Ground state of 30 particles with the Riesz repulsion 1/r² in a 2D quartic trap

30 identical classical particles move in 2 dimensions, each with the energy U = ρ⁴/4 at distance ρ from the centre. Each of the 435 pairs adds v = 1/r², with r the straight-line distance. Enclose the lowest energy E₀ over all configurations.

Bounds are rounded outwards (lower ones down, upper ones up). Gaps come from the printed bounds.

The tangent in r² at r = 2.23 gives v ≥ 0.40217 − 0.040438r² (rounded outwards). As Σ_pairs r² ≤ 30 Σρ², each particle is left with U − 1.21314ρ² ≥ −1.4718, and E₀ ≥ 130. A regular 30-gon at ρ = 2.05 has the distances 0.429, 0.852, 1.267, 1.668, 2.05, 2.41, 2.743, 3.047, 3.317, 3.551, 3.746, 3.899, 4.01, 4.078, 4.1. Unrounded, they give v = 5.44, 1.38, 0.623, 0.360, 0.238, 0.172, 0.133, 0.108, 0.0909, 0.0793, 0.0713, 0.0658, 0.0622, 0.0601, 0.0595, with U = 4.4153, so E₀ ≤ 400.

The best of 600 numerical descents (2 mirror lines), with its particles grouped by ρ, and with distances and energies from the unrounded positions:
particles | ρ | azimuths φ (°) | nearest r | ΣU | Σv within
4 | 0.57 to 0.6 | 22 112 202 292 | 0.824 | 0.12 | 7.33
10 | 1.27 to 1.4 | 22 59 94 131 166 202 239 274 311 346 | 0.78 to 0.81 | 8.03 | 22.97
16 | 2.06 to 2.17 | 0 22 45 68 90 112 135 157 180 202 225 248 270 292 315 337 | 0.78 to 0.84 | 78.16 | 38.33
Pairs between rows add 27.52 (1 with 2), 15.73 (1 with 3), 60.76 (2 with 3). The total, verified and rounded up, gives E₀ ≤ 258.95.

Let K(x, x′) = Σ_m K_m(ρ, ρ′) cos m(φ − φ′). If each K_m is a positive semidefinite form in a few functions of ρ, then Σ_ij K, with i = j included, is a sum of squares. Subtracting it and sharing the one-body terms among the pairs gives E₀ ≥ 435 min [v − 2K(x, x′) + W(x) + W(x′)] with W = [U − K(x, x)]/29. With functions adapted to the trial configuration above, a semidefinite program picks K at sampled positions, and the minimum is then bounded rigorously on small cells, and far out by the growth of U. Its dual, the relaxed optimum, is a pair distribution that no configuration need have. The table gives its (uncertified) particle count and mean ρ in zones cut midway between the rows above. Gaps are relative to 30a|v′(a)| = 92.6, with a = 0.805 the median nearest distance.
functions for m = 0, 1, … | relaxed optimum | lower bound | gap | seconds
4 2 2 1 1 1 | 2.9 at 0.41, 18.01 at 1.53, 9.09 at 2.01 | 213.4 | 49% | 3.6
5 3 3 2 2 2 1 1 | 4.41 at 0.68, 5.06 at 1.17, 20.53 at 1.94 | 236.8 | 24% | 4.5
7 5 4 4 3 3 3 2 2 1 1 1 1 | 2.89 at 0.53, 10.01 at 1.24, 17.1 at 2.05 | 254.34 | 5.0% | 5.6
9 7 7 6 6 5 5 4 4 3 3 3 2 2 2 1 1 1 | 4.07 at 0.6, 10.3 at 1.35, 15.63 at 2.11 | 258.35 | 0.65% | 19
11 9 9 8 8 8 7 7 6 6 5 5 4 4 4 3 3 3 2 2 2 1 1 1 | 4 at 0.59, 10.3 at 1.35, 15.7 at 2.11 | 258.41 | 0.58% | 42

A harmonic costs nothing on a thin ring where its own sum vanishes. On the trial's largest row, the unrounded angles give Σ_ij cos m(φ − φ′) = 0, 0.0008, 0, 0.01, 0, 0.02, 0, 2×10⁻⁵, 0, 0.05, 0, 0.07, 0, 0.04 for m = 1 to 14. Most of the best kernel's gap of 0.54 is lost in passing from sampled positions to whole cells.

The number n of particles with ρ < 1.75 is 14 in the trial and 14.3 in the best kernel's relaxed optimum. Once n is fixed, pairs with two, one or no particles there can have separate minima. For n = 14 a new kernel gives 91 × 0.58656 + 224 × 0.59514 + 120 × 0.59875 ≥ 258.53. One more kernel is made for n = 0 to 13 together and one for n = 15 to 30 together (100 s in all), and each n takes the best bound from any kernel, the earlier ones included:
n | E, at least
0 to 11 | 259.57
12 | 259.20
13 | 258.83
14 | 258.53
15 | 258.62
16 | 258.80
17 to 30 | 258.98
Bounds above 258.95 rule out all but n = 13 to 16 for a ground state. In all, 258.53 ≤ E₀ ≤ 258.95, a gap of 0.45% against the tangent's 139%.